Weighted clusters for the transverse-field Ising antiferromagnet on the triangular lattice with third-neighbour bonds, J = (1, 0.5), h = 3.5

Spins 1/2 with Pauli matrices X, Y, Z sit on the infinite triangular lattice with third-neighbour bonds. Its 2D cell has one site (A), and A(1,0) is A shifted by (1,0) cells. Each cell's six bonds form two symmetry classes:
class 1, J₁ = 1: A–A(1,0), A–A(0,1), A–A(1,−1) (first neighbours, making a connected net)
class 2, J₂ = 0.5: A–A(2,0), A–A(0,2), A–A(2,−2) (third neighbours, making separate nets)
H = Σ J ZᵢZⱼ − h Σ Xᵢ counts each bond once, with h = 3.5. Bound the ground-state energy per site, e.

Bounds are rounded outwards (lower ones down, upper ones up). Unless stated otherwise, gaps and percentages come from the printed numbers.

Let z₁, z₂ be the means of ⟨ZZ⟩ over each class and x that of ⟨X⟩ over the sites. Then e = 3z₁ + 1.5 z₂ − 3.5 x. A site's X term anticommutes with its half of its bonds, of norm 4.5. Their squares add, so e ≥ −√(3.5² + 4.5²) ≥ −5.7009.

Any state bounds e from above. These repeat a unit along the given cell vectors, perhaps with commuting or disjoint gates on top, so that interval arithmetic can evaluate them on the infinite lattice.
optimized unit | repeated by | e ≤
three unentangled spins | (1,1) (1,−2) | −3.5740
three spins with 18 commuting gates exp(−iθSᶻSᶻ), one a bond, in local axes | (1,1) (1,−2) | −3.6905
one 15-site cluster | (3,−3) (1,4) | −3.6511
one 16-site and one 2-site cluster joined by four 4-site gates | (4,−2) (1,4) | −3.6831

For Anderson's cluster bound, spread one cell's total couplings, 3 for z₁, 1.5 for z₂ and −3.5 for x, over the matching terms in a cluster, to make an operator W. Averaged over its symmetry copies, ⟨W⟩ = e in the ground state, so e ≥ λ for its lowest eigenvalue λ. The weights can be tuned, and other terms added with weights that cancel over equivalent places, since neither changes that average. These are six of 50 clusters tried with tuned weights, each the best trade-off of bound and simplicity in its size range, except III, picked as a weaker contrast:
I, a class-1 triangle with two of its 21 neighbours: A, A(1,0), A(0,1), A(−1,0), A(−1,2)
II, a square with three of its 25 neighbours: A, A(1,0), A(1,1), A(−1,1), A(0,1), A(0,−1), A(2,−1)
III, A with six of its twelve neighbours: A, A(1,0), A(−1,0), A(0,1), A(0,−1), A(1,−1), A(−1,1)
IV, a class-1 triangle with six of its 21 neighbours: A, A(1,0), A(0,1), A(−1,0), A(0,−1), A(2,0), A(0,2), A(2,−1), A(−1,2)
V, a triangle with eight of its 22 neighbours: A, A(1,0), A(−1,0), A(1,−2), A(−1,2), A(2,0), A(−2,0), A(0,1), A(0,−1), A(1,−1), A(−1,1)
VI, A with six of its twelve neighbours and six further sites: A, A(1,0), A(−1,0), A(0,1), A(0,−1), A(1,−1), A(−1,1), A(1,1), A(−1,−1), A(2,−1), A(−2,1), A(1,−2), A(−1,2)

The table has certified lower bounds on e, with the number of free weights in brackets. The gap is from a row's best bound to the best trial state's energy, relative to that energy's magnitude, 3.6905.
cluster | sites | bonds by class | equal weights | tuned weights | added pair terms | added three-site terms | gap | seconds
I | 5 | 5+3 | −4.1873 | −4.0604 (5) | −4.0112 (11) | −4.0101 (26) | 8.7% | 0.1
II | 7 | 9+4 | −4.1331 | −3.9644 (9) | −3.9109 (27) | −3.9057 (107) | 5.8% | 1
III | 7 | 12+3 | −4.3664 | −4.1002 (2) | −3.9938 (4) | −3.9872 (11) | 8.0% | 0.4
IV | 9 | 12+9 | −3.9858 | −3.9116 (4) | −3.8927 (10) | −3.8908 (42) | 5.4% | 5
V | 11 | 18+9 | −3.9862 | −3.8669 (12) | −3.8308 (43) | not run | 3.8% | 8
VI | 13 | 24+15 | −3.9167 | −3.8505 (5) | −3.8112 (17) | not run | 3.3% | 15
On VI, tuned weights close 29% of the gap from −3.9167 and added pair terms 17%.

Number the sites of V from 1 to 11. Each row's terms share its weight evenly.
for | terms | equal weight | mean in a ground state of that W | tuned weight
z₁ | 1–2, 1–3 | 1/3 | −0.090 | 0.85
z₁ | 1–8, 1–9, 1–10, 1–11 | 2/3 | −0.113 | 0.92
z₁ | 2–6, 3–7 | 1/3 | −0.238 | 0.27
z₁ | 2–8, 2–10, 3–9, 3–11 | 2/3 | −0.360 | 0.61
z₁ | 4–9, 4–10, 5–8, 5–11 | 2/3 | −0.124 | 0.22
z₁ | 8–11, 9–10 | 1/3 | −0.347 | 0.13
z₂ | 1–6, 1–7 | 1/3 | −0.209 | 0.29
z₂ | 2–3 | 1/6 | −0.337 | 0.38
z₂ | 2–4, 2–5, 3–4, 3–5 | 2/3 | −0.131 | 0.7
z₂ | 8–9, 10–11 | 1/3 | −0.381 | 0.13
x | 1 | −7/22 | 0.889 | −1.08
x | 2, 3 | −7/11 | 0.790 | −1.56
x | 4, 5 | −7/11 | 0.944 | −0.15
x | 6, 7 | −7/11 | 0.937 | 0
x | 8, 9, 10, 11 | −14/11 | 0.817 | −0.71
Equal weights let z₁ be −0.360 on 2–8 but −0.090 on the equivalent 1–2. Tuning gives these two terms the weights 0.15 and 0.43, and both means become −0.157 in a mixture of the tuned W's lowest states. With these rounded weights, interval Cholesky factorization proves W ≥ −3.8677, so e ≥ −3.8677. The table's −3.8669 comes from a separate certificate, with the weights tuned to seven decimals.

That optimum still tells apart operators that the lattice makes equivalent. Added terms equalize the sets (a), (b) and (c) in turn, each the best of up to four tried, using eleven of the 31 further free weights.
set | added terms | mean just before its turn | weight
(a) | Y₁Y₂, Y₁Y₃ | 0.158 | 1.065
(a) | Y₁Y₈, Y₁Y₁₀, Y₁Y₉, Y₁Y₁₁ | 0.127 | −0.297
(a) | Y₂Y₆, Y₃Y₇ | 0.120 | −0.096
(a) | Y₃Y₉, Y₃Y₁₁, Y₂Y₈, Y₂Y₁₀ | 0.101 | −0.655
(a) | Y₄Y₁₀, Y₅Y₈, Y₄Y₉, Y₅Y₁₁ | 0.147 | −0.021
(a) | Y₉Y₁₀, Y₈Y₁₁ | 0.111 | 0.004
(b) | Z₁Z₄, Z₁Z₅ | 0.260 | 0.1
(b) | Z₃Z₈, Z₃Z₁₀, Z₂Z₉, Z₂Z₁₁ | 0.201 | −0.168
(b) | Z₇Z₉, Z₇Z₁₁, Z₆Z₈, Z₆Z₁₀ | 0.299 | 0.009
(b) | Z₈Z₁₀, Z₉Z₁₁ | 0.176 | 0.059
(c) | Y₁Y₄, Y₁Y₅ | −0.062 | −0.032
(c) | Y₃Y₈, Y₃Y₁₀, Y₂Y₉, Y₂Y₁₁ | −0.056 | 0
(c) | Y₇Y₉, Y₇Y₁₁, Y₆Y₈, Y₆Y₁₀ | −0.061 | −0.038
(c) | Y₈Y₁₀, Y₉Y₁₁ | −0.039 | 0.07
The 15 earlier weights are now 2.08, 0.298, 0.427, 0.2, −0.028, 0.023, 0.394, 0.628, 0.46, 0.018, −1.139, −2.211, −0.074, −0.042, −0.034. With this rounding, W ≥ −3.8329, so e ≥ −3.8329, a gain of 0.0348. With unrounded weights, the three steps bring 73%, 25% and 2% of the gain. The table's −3.8308 comes from a separate certificate, with all 43 free weights tuned to seven decimals.

The best lower bound is the table's entry for VI with added pair terms, whose certificate isn't printed. So −3.8112 ≤ e ≤ −3.6905, which is 0.1165 to 0.2372 below the unentangled state's −3.5740. Diagonalizing 15 sites with periods (4,−3) (1,3) gives an uncertified −3.6720, which the upper bound rules out for the infinite lattice.
uncertified mean | optimum of cluster VI | best trial state | difference × coefficient in e
z₁ | −0.1482 | −0.1179 | 0.0909
z₂ | −0.1548 | −0.0839 | 0.1064
x | 0.8955 | 0.9174 | −0.0767
The last column adds up to 0.1206, which differs from cluster VI's gap of 0.1207 owing to rounding.

Retuning cluster V, without added terms, at other values of h gives these bounds, beside its uncertified means:
h | e ≥ | z₁ | z₂ | x
0.5 | −1.7202 | −0.33 | −0.33 | 0.48
1.5 | −2.2861 | −0.29 | −0.30 | 0.65
2.5 | −3.0134 | −0.22 | −0.23 | 0.80
4.5 | −4.7869 | −0.12 | −0.14 | 0.94
5.5 | −5.7361 | −0.10 | −0.11 | 0.96
7.5 | −7.6747 | −0.07 | −0.08 | 0.98
Used as a trial state at another h, the original ground state has energy e + (−x)(h − 3.5), which can't be below that row's bound. Since e ≤ −3.6905, h = 7.5 gives x ≤ (−7.6747 + 3.6905)/(−4) ≤ 0.997 and h = 1.5 gives x ≥ (−2.2861 + 3.6905)/2 ≥ 0.702.